Bottom of the lowest band, from local energies, in a tetragonal lattice with space group P4

A particle in the infinite continuum has H = −∇² + V, where

V = 2 C₁ + 1.5 C₂ − 0.8 C₃
C₁ = cos z
C₂ = cos x sin z + cos y sin z
C₃ = cos(2x + y) + cos(x − 2y)

The coordinates are the phases bᵢ·r of the cell's reciprocal basis, so ∇² = ∂x² + ∂y² + 1.5∂z², with energies in units of ħ²b₁²/2m. Reciprocal vectors G = (h, j, l) have integer entries, and |G|² = h² + j² + 1.5l². Bound the least energy E₀, which is measured from V's mean.

Bounds are rounded outwards (lower ones down, upper ones up). Percentages come from the printed numbers.

Term by term V ≥ −(2×1 + 1.5×2 + 0.8×2) = −6.6, and subdividing the cell proves V ≥ v = −5.21. To improve on E₀ ≥ −5.21, write H = (∇ + ∇S)†·(∇ + ∇S) + ε, with S real and periodic. Here ε = V + ∇²S − |∇S|² is the local energy of exp(−S). The first term is nonnegative and annihilates exp(−S), so min ε ≤ E₀ ≤ max ε (Barta).

Build S from C₁, C₂ and C₃. Each symmetrized wave C below has −∇²C = tC, so its coefficient in ∇Cᵢ·∇Cⱼ is that in CᵢCⱼ times (tᵢ + tⱼ − t)/2.

wave | t | size at most
C₁ | 1.5 | 1
C₂ | 2.5 | 2
C₃ | 5 | 2
C₄ = cos x cos y | 2 | 1
C₅ = cos x cos y sin z | 3.5 | 1
C₆ = cos 2x + cos 2y | 4 | 2
C₇ = cos 2x sin z + cos 2y sin z | 5.5 | 2
C₈ = cos 2z | 6 | 1
C₉ = cos(2x + y) cos z + cos(x − 2y) cos z | 6.5 | 2
C₁₀ = cos x sin 2z + cos y sin 2z | 7 | 2
C₁₁ = cos x cos y cos 2z | 8 | 1
C₁₂ = cos 2x cos 2y sin z | 9.5 | 1
C₁₃ = cos(3x − y) + cos(x + 3y) | 10 | 2
C₁₄ = cos 2x cos 2z + cos 2y cos 2z | 10 | 2
C₁₅ = cos(3x + y) sin z + cos(x − 3y) sin z | 11.5 | 2
C₁₆ = cos(4x + 2y) + cos(2x − 4y) | 20 | 2

C₁² = 1/2 + (1/2) C₈, so |∇C₁|² = 3/4 − (3/4) C₈
C₁C₂ = (1/2) C₁₀, so ∇C₁·∇C₂ = −(3/4) C₁₀
C₁C₃ = C₉, so ∇C₁·∇C₃ = 0
C₂² = 1/2 + C₄ + (1/4) C₆ − (1/2) C₈ − C₁₁ − (1/4) C₁₄, so |∇C₂|² = 5/4 + (3/2) C₄ + (1/8) C₆ + (1/4) C₈ + (3/2) C₁₁ + (5/8) C₁₄
C₂C₃ = C₅ + (1/2) C₇ + C₁₂ + (1/2) C₁₅, so ∇C₂·∇C₃ = 2 C₅ + (1/2) C₇ − C₁₂ − C₁₅
C₃² = 1 + C₁₃ + (1/2) C₁₆, so |∇C₃|² = 5 − (5/2) C₁₆

For S = s₁C₁ + s₂C₂ + s₃C₃, ε has mean −0.75 s₁² − 1.25 s₂² − 5 s₃², and its terms include C₁ times 2 − 1.5 s₁, C₂ times 1.5 − 2.5 s₂ and C₃ times −0.8 − 5 s₃.

The coefficients 4/3, 0.6 and −0.16 would make ∇²S cancel V. Tuned for a term-by-term estimate, S = 0.3 C₁ + 0.2 C₂ − 0.16 C₃ gives
ε = −0.2455 + 1.55 C₁ + C₂ − 0.06 C₄ + 0.128 C₅ − 0.005 C₆ + 0.032 C₇ + 0.0575 C₈ + 0.09 C₁₀ − 0.06 C₁₁ − 0.064 C₁₂ − 0.025 C₁₄ − 0.064 C₁₅ + 0.064 C₁₆.
The waves add up to at most 4.480 in size, so E₀ ≥ −4.73.

Tuned for the true minimum, S = 0.55 C₁ + 0.37 C₂ − 0.16 C₃ gives
ε = −0.526 + 1.175 C₁ + 0.575 C₂ − 0.20535 C₄ + 0.2368 C₅ − 0.0171125 C₆ + 0.0592 C₇ + 0.19265 C₈ + 0.30525 C₁₀ − 0.20535 C₁₁ − 0.1184 C₁₂ − 0.0855625 C₁₄ − 0.1184 C₁₅ + 0.064 C₁₆.
At (0, 0, π), ε ≈ −2.00, and subdivision proves −2.05 ≤ ε ≤ 1.7 everywhere.

Since min ε is concave in S, it can be maximized numerically, and then proved by subdivision. The listed waves join S in order of their terms' sizes in the last ε above. The shortfall is measured from the upper end of −1.352 ≤ E₀ ≤ −1.351, which Ritz's method and a Schur complement give in 433 fully symmetric functions (the ground state is positive, so it has that symmetry).

waves in S | rounded coefficients of C₁, C₂, C₃ | E₀ ≥ | relative shortfall | time
C₁, C₂ and C₃ | 0.56, 0.37, −0.16 | −2.039 | 51% | 0.1 s
+ C₅, C₁₀ | 0.75, 0.46, −0.14 | −1.941 | 44% | 0.2 s
+ C₄, C₁₁, C₁₅ | 0.68, 0.44, −0.14 | −1.738 | 29% | 0.7 s
+ C₆, C₇, C₈, C₉, C₁₂, C₁₃, C₁₄, C₁₆ | 0.77, 0.46, −0.14 | −1.588 | 18% | 3.0 s
+ 16 more from the previous row's ε | 0.84, 0.51, −0.14 | −1.487 | 10% | 1.2 s

Add one wave to C₁, C₂ and C₃ and optimize again, for six of the 13 others. C₄ with a rounded coefficient of −0.21 gives E₀ ≥ −1.915 (removing 18% of the shortfall), C₁₀ with 0.036 gives −1.940 (14%) and C₁₅ with −0.0093 gives −1.978 (8.9%). C₅, C₈ and C₁₁ each remove little or nothing.

Second-order perturbation theory gives −2²×(1/2)/1.5 − 1.5²×(1/2)/2.5 − 0.8²×1/5 ≈ −1.911, which is provably too low, by about 41% of |E₀|.